Relaxation rate of a birth–death process with mate-limited reproduction

A count n = 0, 1, 2, … rises by one at rate b(n) = 12 + 0.25n²/(n + 2) (inflow + mate-limited reproduction) and falls by one at rate d(n) = 6n + min(n, 1) (decay + service). Bound the generator's gap Δ, with no cut-off on n.

Bounds are rounded outwards (lower ones down, upper ones up), and the constant B in Hardy's inequality is rounded up. Percentages come from the printed bounds.

For any observable f, the differences f(n+1) − f(n) decay under a tridiagonal matrix whose row n is −d(n), a(n) = b(n) + d(n+1), −b(n+1). Constants drop out, so its lowest level is Δ. A positive trial vector with successive ratios v(n) gives Chen's Barta-type bound Δ ≥ inf κ(n), κ = a(n) − d(n)/v(n−1) − b(n+1)v(n).
With v = 1, κ = (23n² + 115n + 142)/[4(n + 2)(n + 3)] for n ≥ 1, and runs 83/12, 35/6, 5.8, 347/60, 485/84, 323/56, …. Its infimum is the limit n → ∞, so Δ ≥ 23/4.

From π(n+1)/π(n) = b(n)/d(n+1), the equilibrium π runs 0.162, 0.278, 0.259, 0.167, 0.083, 0.034, 0.012, 0.0036, …, with median 2. Hardy's inequality gives Δ ≥ 1/(4B), where B is the largest product of a tail's probability and the resistance Σ1/(πb) between it and the median. From the unrounded π, the largest on each side are 0.162 × 0.811 for n ≤ 0 and 0.134 × 0.797 for n ≥ 4. So Δ ≥ 1/(4 × 0.132) ≥ 1.89.

To force κ ≥ x, take p(n) = b(n+1)v(n) from the pivots p(n) = a(n) − x − b(n)d(n)/p(n−1):
n | b | d | a | p at x = 5.9, rounded down | at 6, up
0 | 12 | 0 | 19 | 13.1 | 13
1 | 145/12 | 7 | 301/12 | 12.72 | 12.58
2 | 12.25 | 13 | 31.25 | 12.83 | 12.6
3 | 12.45 | 19 | 37.45 | 13.11 | 12.68
4 | 38/3 | 25 | 131/3 | 13.61 | 12.7
5 | 361/28 | 31 | 1397/28 | 14.62 | 12.43
6 | 13.125 | 37 | 56.125 | 17 | 11.06
7 | 481/36 | 43 | 2245/36 | – | 4.415
8 | 13.6 | 49 | 68.6 | – | −88.33
As p(6) ≥ (5/4)b(7), continue with v = 5/4. Then κ(7 + j) − 5.9 ≥ (91j³ + 2135j² + 15884j + 36440)/[80(j + 9)(j + 10)] ≥ 0, so Δ ≥ 5.9. The pivot −88.33 shows that a finite block has a level at or below 6, so Δ ≤ 6.

The same two tests, with x optimized:
pivots kept | tail v | Δ ≥ | Δ ≤ | width over the best upper bound | seconds
2 | 51/50 | 5.80 | 12.4 | 111% | 0.1
4 | 51/50 | 5.944 | 7.58 | 27% | 0.1
6 | 51/50 | 5.9572 | 6.29 | 5.6% | 0.1
7 | 51/50 | 5.9612 | 6.09 | 2.2% | 0.1
9 | 51/50 | 5.96356 | 5.977 | 0.23% | 0.1
11 | 51/50 | 5.96381 | 5.96465 | 0.014% | 0.1
13 | 51/50 | 5.96382 | 5.96387 | <0.001% | 0.1

So 5.96382 ≤ Δ ≤ 5.96387, a width of under 0.001% of the upper bound. Hardy reaches 32% of that bound, and v = 1 reaches 96%. The test function n has ⟨b⟩/Var n ≈ 12.3/2.06, about 1.00 times that bound (uncertified).